The two lowest P° levels of three bosons on a centre of charge 4, by Lehmann's method

Three identical spinless bosons of unit mass and charge −1 move around a fixed charge Z = 4. In the continuum and in atomic units, H = Σᵢ(pᵢ²/2 − 4/rᵢ) + Σᵢ<ⱼ 1/rᵢⱼ. The sector P° has L = 1 and odd parity, with multiplets at E₁ ≤ E₂ ≤ …. Enclose E₁ and E₂.

Bounds and ranges are rounded outwards (lower ends down, upper ends up), with c and η rounded up. Gaps and the last table's ranges come from the printed numbers.

For a large nuclear charge Z, first-order perturbation theory gives:
order as Z → ∞ | configuration | energy | at Z = 4
1 | 1s²2p | −(9/8)Z² + 1.1447Z | −13.42
2 | 1s²3p | −(19/18)Z² + 0.8517Z | −13.48
3 | 1s²4p | −(33/32)Z² + 0.7517Z | −13.49
At Z = 4 these estimates are out of order, so the labels needn't carry over.

Lehmann's method needs a proved count of the P° levels below some ρ. Bazley's inequality 1/r₁₂ ≥ P(P r₁₂ P)⁻¹P gives solvable Hamiltonians below H, where P projects on pairs from a set of hydrogenic and compact Slater-type orbitals. All omitted orbitals of each l are lowered to the first of them (marked ≥) and feel no repulsion, so the lowest state that uses one is infinitely degenerate, and caps every bound.
orbitals | states | cap (core + omitted orbitals) | E₁ ≥ | E₂ ≥ | E₃ ≥
no repulsion | – | – | −18 | −16.889 | −16.5
1s, 2p–4p | 21 | S + ≥5p at −14.481 | −14.689 | −14.481 | −14.481
1s, 2p–6p + 5 compact | 273 | S + ≥7p at −13.903 | −14.258 | −13.967 | −13.903
1s, 2p–6p + 9 compact | 556 | S + ≥7p at −13.867 | −14.213 | −13.928 | −13.867
1s, 2p–7p + 9 compact | 709 | S + ≥8p at −13.828 | −14.213 | −13.928 | −13.829
1s, 2p–7p + 14 compact | 1342 | S + ≥8p at −13.815 | −14.193 | −13.912 | −13.815
1s, 2p–8p + 25 compact | 4479 | S + ≥9p at −13.778 | −14.175 | −13.900 | −13.803

From above, 450 Gaussians exp(−Σ aᵢⱼ rᵢ·rⱼ) times one component of a vector u, with u linear in the rᵢ, projected on P°, give E₁ ≤ −14.1464766 and E₂ ≤ −13.874874. E₁ and E₂ are at least 0.24 apart; E₂ and E₃ are at least 0.071 apart. So exactly two levels lie below ρ = −13.803.

If (H − x)(H − ρ)/(H + c) is negative on a j-dimensional trial space, with H + c > 0, at least j levels lie between x and ρ. For normalized Ritz vectors ψᵢ with values Uᵢ, the inverse is needed only on Rᵢ = (H − Uᵢ)ψᵢ, and only from above (Goerisch). Split H into kinetic and potential energy, T + V. In this sector H ≥ −14.175, so a dilation gives 0.86T + V ≥ −14.175/0.86. Hence H + c ≥ 0.14(T + 4) for c = 17.05 ≥ 0.14 × 4 + 14.175/0.86. Heat kernels then give a matrix η ≥ ⟨Rᵢ,(T + 4)⁻¹Rⱼ⟩. As (ρ + c)/0.14 ≤ 23.2, level i loses about 23.2ηᵢᵢ/(ρ − Uᵢ) while that is well below the spacings. Otherwise a higher vector's loss can drag down the levels beneath it. The proved bounds solve the whole 2×2 problem, in ball arithmetic.
10 Gaussians (0.8 s):
  U₁ = −14.083, ‖R₁‖² = 60.4, η₁₁ = 0.0423, proved E₁ ≥ −16.75
  U₂ = −13.8328, ‖R₂‖² = 60.4, η₂₂ = 0.0388, proved E₂ ≥ −15.69
30 Gaussians (2.5 s):
  U₁ = −14.141, ‖R₁‖² = 25.3, η₁₁ = 0.00481, proved E₁ ≥ −14.790
  U₂ = −13.8707, ‖R₂‖² = 23.7, η₂₂ = 0.00356, proved E₂ ≥ −14.387
80 Gaussians (7.2 s):
  U₁ = −14.1461, ‖R₁‖² = 8.27, loss ≈ 23.2 × 3.02×10⁻⁴/0.343 = 0.020, proved E₁ ≥ −14.1673
  U₂ = −13.8745, ‖R₂‖² = 7.75, loss ≈ 23.2 × 2.60×10⁻⁴/0.0715 = 0.084, proved E₂ ≥ −13.9555
200 Gaussians (28 s):
  U₁ = −14.146467, ‖R₁‖² = 2.05, loss ≈ 23.2 × 1.16×10⁻⁵/0.343 = 7.8×10⁻⁴, proved E₁ ≥ −14.147249
  U₂ = −13.87486, ‖R₂‖² = 2.01, loss ≈ 23.2 × 1.16×10⁻⁵/0.0719 = 0.0037, proved E₂ ≥ −13.87859
450 Gaussians (120 s):
  U₁ = −14.1464766, ‖R₁‖² = 0.466, loss ≈ 23.2 × 1.27×10⁻⁶/0.343 = 8.6×10⁻⁵, proved E₁ ≥ −14.1465625
  U₂ = −13.874874, ‖R₂‖² = 0.585, loss ≈ 23.2 × 1.47×10⁻⁶/0.0719 = 4.7×10⁻⁴, proved E₂ ≥ −13.875346

Lower bounds with 450 Gaussians, and gaps relative to binding energies of about 0.491 and 0.219:
method | E₁ | E₂
comparison Hamiltonian | −14.175 (5.8%) | −13.900 (11%)
Lehmann without the weight 1/(H + c) | −22.01 (1600%) | −15.51 (747%)
one vector, ρ = the next comparison level | −14.146593 (0.024%) | −13.875346 (0.22%)
one vector, ρ = the bound just proved for the level above | −14.146583 (0.022%) | −13.875346 (0.22%)
both vectors together | −14.1465625 (0.017%) | −13.875346 (0.22%)
For E₁, moving ρ from −13.900 to −13.803 by including the higher vector narrows the gap by a factor of 1.4.

The P° continuum starts at the lowest S level of two bosons, which a separate calculation puts in [−13.655569, −13.655565]. The best enclosures follow, with each binding energy also written as 2/ν². The last two columns are the trial states', and uncertified.
i | Eᵢ | Eᵢ − E₁ | binding | ν | ⟨Σrᵢ⟩ | repulsion
1 | [−14.1465625, −14.1464766] | 0 | [0.490907, 0.490998] | [2.01825, 2.01844] | 3.39 | 3.167
2 | [−13.875346, −13.874874] | [0.27113, 0.27169] | [0.21930, 0.21979] | [3.0165, 3.0200] | 7.17 | 2.628